A particle in an octomino

A B · C D
E F G H ·

A to H are unit squares. Bound the lowest eigenvalue λ of the continuum −∇² in the lettered region, with ψ = 0 on its walls. Is the five-point finite-difference eigenvalue a bound here?

Bounds are rounded outwards (lower ones down, upper ones up). Gaps and percentages come from the printed bounds.

Enlarging the region lowers λ, so the enclosing 5×2 box gives λ ≥ π²(1/25 + 1/4) ≥ 2.862. Rounding it into a disc of the same area 8 also lowers it (Faber–Krahn), so λ ≥ 2.4048²π/8 ≥ 2.271. Along a wall-to-wall chord of length ℓ, the kinetic energy is at least π²/ℓ² per unit probability. Summed over the axis-parallel chords through a point, 1/ℓ² is 1/16 + 1/4 = 5/16 in E, F and H; 1/4 + 1/4 = 1/2 in A, B and C; 1/16 + 1 = 17/16 in G; 1/4 + 1 = 5/4 in D. So λ ≥ 5π²/16 ≥ 3.084.

The inscribed 2×2 rectangle ABEF gives λ ≤ π²/2 ≤ 4.935. A better trial state mixes the normalized ground states of two rectangles, each extended by zero: u₁ on ABEF (2×2, level 4.935) and u₂ on EFGH (4×1, level 10.49). Where they overlap, (∫uᵢuⱼ, ∫∇uᵢ·∇uⱼ) is (0.360, 1.12) for u₁u₂. These are rounded to the safe side, and ψ = 10u₁ + u₂ has ∫ψ² ≥ 108.2 and ∫|∇ψ|² ≤ 526.39, so λ ≤ 4.865.

Hersch's method gives each shared edge its own number p, and adds p∫ψ² over that edge to the energy on one side and −p∫ψ² on the other, which changes nothing in total. Each square then separates into intervals with these Robin coefficients at their ends (∞ at walls), and λ is at least the lowest square's level. The table gives each interval's two coefficients and its ground state, with rounded constants and coordinates measured within the square, and adds up the exact levels, each rounded down.

square | x ends: ground state | y ends: ground state | level ≥
A | (∞, −0.19): sin(1.44x) | (0.02, ∞): sin(1.58(1−y)) | 2.07 + 2.50 = 4.57
B | (0.19, ∞): sin(1.68(1−x)) | (−0.34, ∞): sin(1.32(1−y)) | 2.83 + 1.73 = 4.56
C | (∞, 2.34): sin(2.35x) | (−1.3, ∞): sinh(0.978(1−y)) | 5.53 − 0.96 = 4.57
D | (−2.34, ∞): sinh(2.29(1−x)) | (∞, ∞): sin(πy) | −5.26 + 9.86 = 4.60
E | (∞, −0.16): sin(1.46x) | (∞, −0.02): sin(1.56y) | 2.13 + 2.42 = 4.55
F | (0.16, 2.28): sin(1.21(1−x) + 0.49) | (∞, 0.34): sin(1.76y) | 1.47 + 3.10 = 4.57
G | (−2.28, 0.97): cosh(2.30(1−x) + 0.45) | (∞, ∞): sin(πy) | −5.29 + 9.86 = 4.57
H | (−0.97, ∞): sin(0.299(1−x)) | (∞, 1.3): sin(2.12y) | 0.08 + 4.49 = 4.57

Hence λ ≥ 4.55, set by E. Subdividing tightens this. Each row below uses the optimal p on its grid for the lower bound, and Rayleigh–Ritz with piecewise biquadratic functions for the upper one. Graded parts grow as 1:3:5:… from both ends.

parts per side | numbers p | functions | lower | upper | gap/upper | time
1 | 8 | 17 | 4.57 | 4.77 | 4.2% | 7 ms
2 equal | 48 | 97 | 4.622 | 4.714 | 2.0% | 10 ms
4 equal | 224 | 449 | 4.661 | 4.704 | 0.91% | 30 ms
8 equal | 960 | 1921 | 4.682 | 4.701 | 0.40% | 90 ms
8 graded | 960 | 1921 | 4.6901 | 4.6992 | 0.19% | 0.1 s
16 graded | 3968 | 7937 | 4.6962 | 4.6989 | 0.057% | 0.7 s

The certificate's 4.55 closes 91% of the gap between the chords' 3.084 and the upper bound 4.6989.

On a box, the five-point Laplacian always underestimates λ. On this region it gives, in floating point:

spacing | inner points | eigenvalue | verdict
1/2 | 17 | 4.5659 | too low
1/3 | 49 | 4.6595 | too low
1/4 | 97 | 4.6866 | too low
1/6 | 241 | 4.7010 | too high
1/8 | 449 | 4.7038 | too high
1/12 | 1057 | 4.7040 | too high
1/16 | 1921 | 4.7032 | too high
1/24 | 4417 | 4.7019 | too high

It errs on both sides, so it is no bound of either kind.